Magnetization steps of spins 1/2 on a 16-site fragment of the simple cubic lattice

All 16 sites have spin s = 1/2. H = Σ J Sᵢ·Sⱼ over 24 bonds:
J = 1 on 1–3, 1–7, 2–3, 2–9, 3–4, 3–5, 3–10, 4–11, 5–13, 6–7, 6–9, 7–8, 7–10, 7–14, 8–11, 9–10, 9–12, 9–15, 10–11, 10–13, 10–16, 12–13, 14–16, 15–16
Bound the lowest energy E(S) of each total spin. With M the total Sᶻ, which M are provably the ground state's in H − hM?

Bounds on E(S) are rounded outwards (lower ones down, upper ones up), and the largest ε is rounded up. Gaps, steps and percentages come from the printed numbers.

The polarized state has E(8) = 24×0.25 = 6. A magnon Σ uᵢS⁻ᵢ lowers this by ε if εuᵢ = Σⱼ J sⱼ(uᵢ − uⱼ). Here Σⱼ J sⱼ is 1 on {1,2,4,5,6,8,12,14,15}, 2.5 on {3,7,9}, 3 on {10} and 1.5 on {11,13,16}, which leads to ε(ε − 1)³(ε⁴ − 6ε³ + (23/2)ε² − (63/8)ε + 27/16)²(ε⁴ − 9ε³ + (109/4)ε² − (129/4)ε + 12) = 0. The largest ε is the top root of ε⁴ − 9ε³ + (109/4)ε² − (129/4)ε + 12, just under 4.0896. Magnons are bosons whose hard cores and SᶻSᶻ repulsion (J > 0) only raise the energy, so E(8 − k) ≥ 6 − 4.0896k, and ε is the saturation field.

For S = 4, split H − (45/22)M into solvable pieces and their symmetry images, whose minima add up to a lower bound. S(A) sums the spins on the sites A, and a ⊗ b → c gives the sizes of two spins and of their sum. M′ is a piece's own M:
  (21/88) S₄·S₁₁ − (21/88)M′ is least at 1/2 ⊗ 1/2 → 0: (21/88)×(−3/4) − (21/88)×0 = −63/352; likewise S₅·S₁₃, S₈·S₁₁, S₁₂·S₁₃, S₁₄·S₁₆ and S₁₅·S₁₆
  (15/44) S₁₀·S₁₁ − (15/44)M′ is least at 1/2 ⊗ 1/2 → 0: (15/44)×(−3/4) − (15/44)×0 = −45/176; likewise S₁₀·S₁₃ and S₁₀·S₁₆
  (3/22) S₃·S(1,2) − (9/44)M′ is least at 1/2 ⊗ 1 → 1/2: (3/22)×(−1) − (9/44)×(1/2) = −21/88; likewise S₇·S(1,6) and S₉·S(2,6)
  (5/11) S₃·S(1,5) − (15/22)M′ is least at 1/2 ⊗ 1 → 1/2: (5/11)×(−1) − (15/22)×(1/2) = −35/44; likewise S₃·S(2,4), S₇·S(1,14), S₇·S(6,8), S₉·S(2,15) and S₉·S(6,12)
  (3/88) S₃·S(1,2,4) − (3/44)M′ is least at 1/2 ⊗ 3/2 → 1: (3/88)×(−5/4) − (3/44)×1 = −39/352; likewise S₃·S(1,2,5), S₇·S(1,6,8), S₇·S(1,6,14), S₉·S(2,6,12) and S₉·S(2,6,15)
  (15/44) S₃·S(1,2,4,5,10) is least at 1/2 ⊗ 5/2 → 2: (15/44)×(−7/4) = −105/176; likewise S₇·S(1,6,8,10,14) and S₉·S(2,6,10,12,15)
  (7/22) S₁₀·S(3,7,9,11,13,16) is least at 1/2 ⊗ 3 → 5/2: (7/22)×(−2) = −7/11
  (13/22) S₁₁·S(4,8) − (39/44)M′ is least at 1/2 ⊗ 1 → 1/2: (13/22)×(−1) − (39/44)×(1/2) = −91/88; likewise S₁₃·S(5,12) and S₁₆·S(14,15)
  (15/88) S(3,11)·S(4,10) − (15/88)M′ is least at 1 ⊗ 1 → 0: (15/88)×(−2) − (15/88)×0 = −15/44 [6 images]
Bonds in several pieces get their full J: 5/11 + 15/44 + 3/22 + 2×3/88 = 1 on 1–3; 5/11 + 15/44 + 15/88 + 3/88 = 1 on 3–4; 15/44 + 7/22 + 2×15/88 = 1 on 3–10, 10–11; 13/22 + 21/88 + 15/88 = 1 on 4–11 (and bonds equivalent by symmetry). The pieces' fields total 2×15/22 + 2×9/44 + 4×3/44 = 45/22 on 1, 2, 6; 2×15/22 + 9/44 + 2×15/88 + 2×3/44 = 45/22 on 3, 7, 9; 39/44 + 15/22 + 21/88 + 15/88 + 3/44 = 45/22 on 4, 5, 8, 12, 14, 15; 3×15/44 + 6×15/88 = 45/22 on 10; 39/44 + 15/44 + 2×21/88 + 2×15/88 = 45/22 on 11, 13, 16. The sum is −6×63/352 − 3×45/176 − 3×21/88 − 6×35/44 − 6×39/352 − 3×105/176 − 7/11 − 3×91/88 − 6×15/44 = −685/44, so at M = S, E(S) ≥ −685/44 + (45/22)S.

A moment bound minimizes ⟨H⟩ requiring only ⟨O†O⟩ ≥ 0 for spin polynomials O of a given degree, and that S² acts as S(S+1) in the moments used. From degree 2 it also uses two facts about a sector's lowest state: ⟨[H, Sᵢ·Sⱼ×Sₖ]⟩ = 0, and ⟨[O, [H, O]]⟩ ≥ 0 for O = Σ c Sᵢ·Sⱼ. At S = 4 the sizes are 26 (<0.1 s) and 978 (2 s) moments. Certified bounds on E(S), with the pieces retuned for each S:
S | multiplets | magnons ≥ | pieces ≥ | degree 1 ≥ | degree 2 ≥ | trial ≤
7 | 15 | 1.910 | 1.800 | −10.597 | 1.910 | 1.911
6 | 104 | −2.180 | −1.740 | −13.043 | −1.133 | −1.079
5 | 440 | −6.269 | −4.781 | −15.074 | −3.756 | −3.650
4 | 1260 | −10.359 | −7.387 | −16.718 | −5.785 | −5.638
3 | 2548 | −14.448 | −9.000 | −18.001 | −7.362 | −7.216
2 | 3640 | −18.538 | −9.000 | −16.808 | −8.517 | −8.468
1 | 3432 | −22.628 | −9.000 | −15.568 | −8.001 | −7.797
0 | 1430 | −26.717 | −9.000 | −13.845 | −7.482 | −7.101

Relative to the spectrum's width, about 6 + 8.468 = 14.468, the worst gaps to the trial energies are 136% for magnons (at S = 0), 13% for pieces (at S = 0), 86% for degree 1 (at S = 7) and 2.6% for degree 2 (at S = 0).

M = S is lowest wherever its trial energy − hS is below the lower bound − hS′ of every other spin S′. That proves these steps below saturation:
  M = 2 between h = 0 and −7.362 + 8.468 = 1.106
  M = 3 between h = −7.216 + 8.517 = 1.301 and −5.785 + 7.216 = 1.431
  M = 4 between h = −5.638 + 7.362 = 1.724 and −3.756 + 5.638 = 1.882
  M = 5 between h = −3.65 + 5.785 = 2.135 and −1.133 + 3.65 = 2.517
  M = 6 between h = −1.079 + 3.756 = 2.677 and 1.91 + 1.079 = 2.989
  M = 7 between h = 1.911 + 1.133 = 3.044 and 6 − 1.911 = 4.089
The widest of these, at 1/4 of the full M, spans 27% of the saturation field. With the upper and lower bounds swapped, the same test shows that S = 0 and 1 are never lowest at any h ≥ 0. The graph is bipartite, so Lieb–Mattis gives S = 2 at h = 0 without any numerics.